Magnetization steps of spins 1 on a ring of 11 with third-neighbour bonds

All 11 sites have spin s = 1. H = Σ J Sᵢ·Sⱼ over 22 bonds:
J = 1 on the path 1–2–…–11, 1–4, 1–9, 1–11, 2–5, 2–10, 3–6, 3–11, 4–7, 5–8, 6–9, 7–10, 8–11
Bound the lowest energy E(S) of each total spin. With M the total Sᶻ, which M are provably the ground state's in H − hM?

Bounds on E(S) are rounded outwards (lower ones down, upper ones up), and the largest ε is rounded up. Gaps, steps and percentages come from the printed numbers.

The polarized state has E(11) = 22×1 = 22. A magnon Σ uᵢS⁻ᵢ lowers this by ε if εuᵢ = Σⱼ J sⱼ(uᵢ − uⱼ). Here Σⱼ J sⱼ is 4 on every site, which leads to ε(ε⁵ − 22ε⁴ + 187ε³ − 770ε² + 1540ε − 1199)² = 0. The largest ε is just under 7.2288 (2-fold). With each spin split into 2s spins 1/2, magnons are bosons whose hard cores and SᶻSᶻ repulsion (J > 0) only raise the energy, so E(11 − k) ≥ 22 − 7.2288k, and ε is the saturation field.

For S = 4, split H − 4M into solvable pieces and their symmetry images, whose minima add up to a lower bound. S(A) sums the spins on the sites A, and a ⊗ b → c gives the sizes of two spins and of their sum. M′ is a piece's own M:
  0.5 S(1,3)·S(4,11) − M′ is least at 2 ⊗ 2 → 1: 0.5×(−5) − 1×1 = −3.5 [11 images]
Bonds in several pieces get their full J: 2×0.5 = 1 on 1–2, 1–4 (and bonds equivalent by symmetry). The pieces' fields total 4×1 = 4 on every site. The sum is −11×3.5 = −38.5, so at M = S, E(S) ≥ −38.5 + 4S.

A moment bound minimizes ⟨H⟩ requiring only ⟨O†O⟩ ≥ 0 for spin polynomials O of a given degree (at degree 3, scalars and vectors on connected sites), and that S² acts as S(S+1) in the moments used. From degree 2 it also uses two facts about a sector's lowest state: ⟨[H, Sᵢ·Sⱼ×Sₖ]⟩ = 0, and ⟨[O, [H, O]]⟩ ≥ 0 for O = Σ c Sᵢ·Sⱼ. At S = 4 the sizes are 5 (<0.1 s), 95 (0.1 s) and 813 (2 s) moments. Certified bounds on E(S), with the pieces retuned for each S:
S | multiplets | magnons ≥ | pieces ≥ | degree 1 ≥ | degree 2 ≥ | degree 3 ≥ | trial ≤
10 | 10 | 14.771 | 14.000 | 0.627 | 14.428 | 14.771 | 14.772
9 | 55 | 7.542 | 6.000 | −5.944 | 7.551 | 7.868 | 8.133
8 | 209 | 0.313 | −1.500 | −11.859 | 1.349 | 1.711 | 2.114
7 | 605 | −6.916 | −7.500 | −17.116 | −4.178 | −3.777 | −3.276
6 | 1397 | −14.144 | −13.500 | −21.716 | −9.028 | −8.600 | −8.030
5 | 2640 | −21.373 | −18.500 | −25.659 | −13.197 | −12.751 | −12.144
4 | 4125 | −28.602 | −22.500 | −28.945 | −16.664 | −16.220 | −15.615
3 | 5313 | −35.831 | −26.500 | −31.573 | −19.419 | −18.995 | −18.440
2 | 5500 | −43.060 | −27.500 | −33.545 | −21.468 | −21.068 | −20.620
1 | 4213 | −50.288 | −27.500 | −34.859 | −22.813 | −22.425 | −22.159
0 | 1585 | −57.517 | −27.500 | −35.516 | −23.467 | −23.081 | −23.062

Relative to the spectrum's width, about 22 + 23.062 = 45.062, the worst gaps to the trial energies are 76% for magnons (at S = 0), 18% for pieces (at S = 3), 31% for degree 1 (at S = 10), 2.3% for degree 2 (at S = 5) and 1.3% for degree 3 (at S = 5).

M = S is lowest wherever its trial energy − hS is below the lower bound − hS′ of every other spin S′. That proves these steps below saturation:
  M = 0 between h = 0 and −22.425 + 23.062 = 0.637
  M = 1 between h = −22.159 + 23.081 = 0.922 and −21.068 + 22.159 = 1.091
  M = 9 between h = 8.133 − 1.711 = 6.422 and 14.771 − 8.133 = 6.638
  M = 10 between h = 14.772 − 7.868 = 6.904 and 22 − 14.772 = 7.228
The widest of these, at M = 0, spans 8.8% of the saturation field. The table leaves M = 2, 3, 4, 5, 6, 7 and 8 undecided.